Where the heavier nuclei go in HeH₃⁴⁺ as a piece of the body-centred cubic lattice

Sites 1–4 are fixed at (0,0,1), (1,1,0), (1,1,2) and (2,2,3), in units of 2.2/√3. Arrangement I has He on 1; II has He on 2; III has He on 3; IV has He on 4. The other sites hold protons. An electron in ℝ³ has H = −½Δ − Σ Zᵢ/rᵢ in atomic units, Zᵢ being the 4 charges and rᵢ its distances to them. How do I, II, III and IV rank by the ground energy E, and by E + U with the nuclear repulsion U?

Bounds are rounded outwards (lower ones down, upper ones up). Differences and the percentage come from the printed bounds.

First, each one's point group, its repulsion, and the upper bound from an atomic orbital exp(−Zᵢrᵢ) on the best site:
I (Cs): U = 5/2.2 + 1/√(19.36/3) + 1/√(53.24/3) + 2/4.4 is in [3.35829, 3.35830]. Site 1 feels the potential 2/2.2 + 1/4.4 ≈ 1.14, and gives E ≤ −3.13.
II (Cs): U = 4/2.2 + 2/√(19.36/3) + 2/√(53.24/3) + 1/4.4 is in [3.30750, 3.30751]. Site 2 feels the potential 1/2.2 + 1/2.54 + 1/4.21 ≈ 1.09, and gives E ≤ −3.08.
III (Cs): U = 5/2.2 + 2/√(19.36/3) + 1/√(53.24/3) + 1/4.4 is in [3.52467, 3.52468]. Site 3 feels the potential 2/2.2 + 1/2.54 ≈ 1.30, and gives E ≤ −3.30.
IV (Cs): U = 4/2.2 + 1/√(19.36/3) + 2/√(53.24/3) + 2/4.4 is in [3.14113, 3.14114]. Site 4 feels the potential 1/2.2 + 1/4.21 + 1/4.4 ≈ 0.919, and gives E ≤ −2.91.

By Lieb's monotonicity theorem, E can't fall if none of the 6 distances shrinks. No matching of equal nuclei does that for any two of I, II, III and IV.

Write E = −k²/2. Relative to −½Δ + k²/2, each k/rᵢ has the eigenvalue 1/n on the nth shell of Sturmians (hydrogen orbitals with exponent k) about its site. Raising these to 1/(N+1) past shell N can only strengthen the attraction, and dropping them only weaken it, so finite matrices enclose E (Birman–Schwinger). The table has these enclosures, and how many of the 6 pairs they order.
N | I | II | III | IV | by E | by E+U | time
2 | [−4.51, −2.20] | [−4.51, −2.16] | [−4.51, −2.22] | [−4.51, −2.10] | 0 | 0 | 0.1 s
4 | [−3.54, −2.75] | [−3.50, −2.67] | [−3.57, −2.92] | [−3.46, −2.43] | 0 | 0 | 0.2 s
6 | [−3.31, −2.95] | [−3.26, −2.89] | [−3.40, −3.18] | [−3.15, −2.67] | 1 | 0 | 0.4 s
8 | [−3.23, −3.06] | [−3.18, −3.00] | [−3.36, −3.24] | [−3.04, −2.80] | 4 | 0 | 1.2 s
12 | [−3.187, −3.125] | [−3.134, −3.072] | [−3.326, −3.288] | [−2.975, −2.888] | 5 | 0 | 10 s

N = 12 leaves open I/II in E, and I/II, I/III, I/IV, II/III, II/IV, III/IV in E + U. The ground state is invariant under its point group, and the same shells give a floor ρ under the second invariant level. So an invariant Gaussian trial function with variance σ² has Temple's E ≥ ⟨H⟩ − σ²/(ρ − ⟨H⟩).
I: 328 functions (13 s) give E ≤ ⟨H⟩ ≤ −3.162587 and σ² ≤ 0.000141; with ρ = −2.18, E(I) ≥ −3.162587 − 0.000141/0.982587 ≥ −3.16274.
II: 328 functions (12 s) give E ≤ ⟨H⟩ ≤ −3.109557 and σ² ≤ 0.000131; with ρ = −2.21, E(II) ≥ −3.109557 − 0.000131/0.899557 ≥ −3.10971.
III: 328 functions (14 s) give E ≤ ⟨H⟩ ≤ −3.310930 and σ² ≤ 0.000159; with ρ = −2.15, E(III) ≥ −3.310930 − 0.000159/1.16093 ≥ −3.31107.
IV: 328 functions (13 s) give E ≤ ⟨H⟩ ≤ −2.939482 and σ² ≤ 0.000113; with ρ = −2.21, E(IV) ≥ −2.939482 − 0.000113/0.729482 ≥ −2.93964.

With the best bounds above, the differences in E are I − III in [0.14819, 0.14849], II − I in [0.05287, 0.05319] and IV − II in [0.16991, 0.17023]. So III < I < II < IV. The widest enclosure is 0.043% of the least difference between III and IV, 0.37129. The differences in E + U are II − I in [0.00207, 0.00241], IV − II in [0.00353, 0.00387] and III − IV in [0.01194, 0.01226]. So I < II < IV < III. I beats II, I beats IV and II beats IV in spite of more repulsion.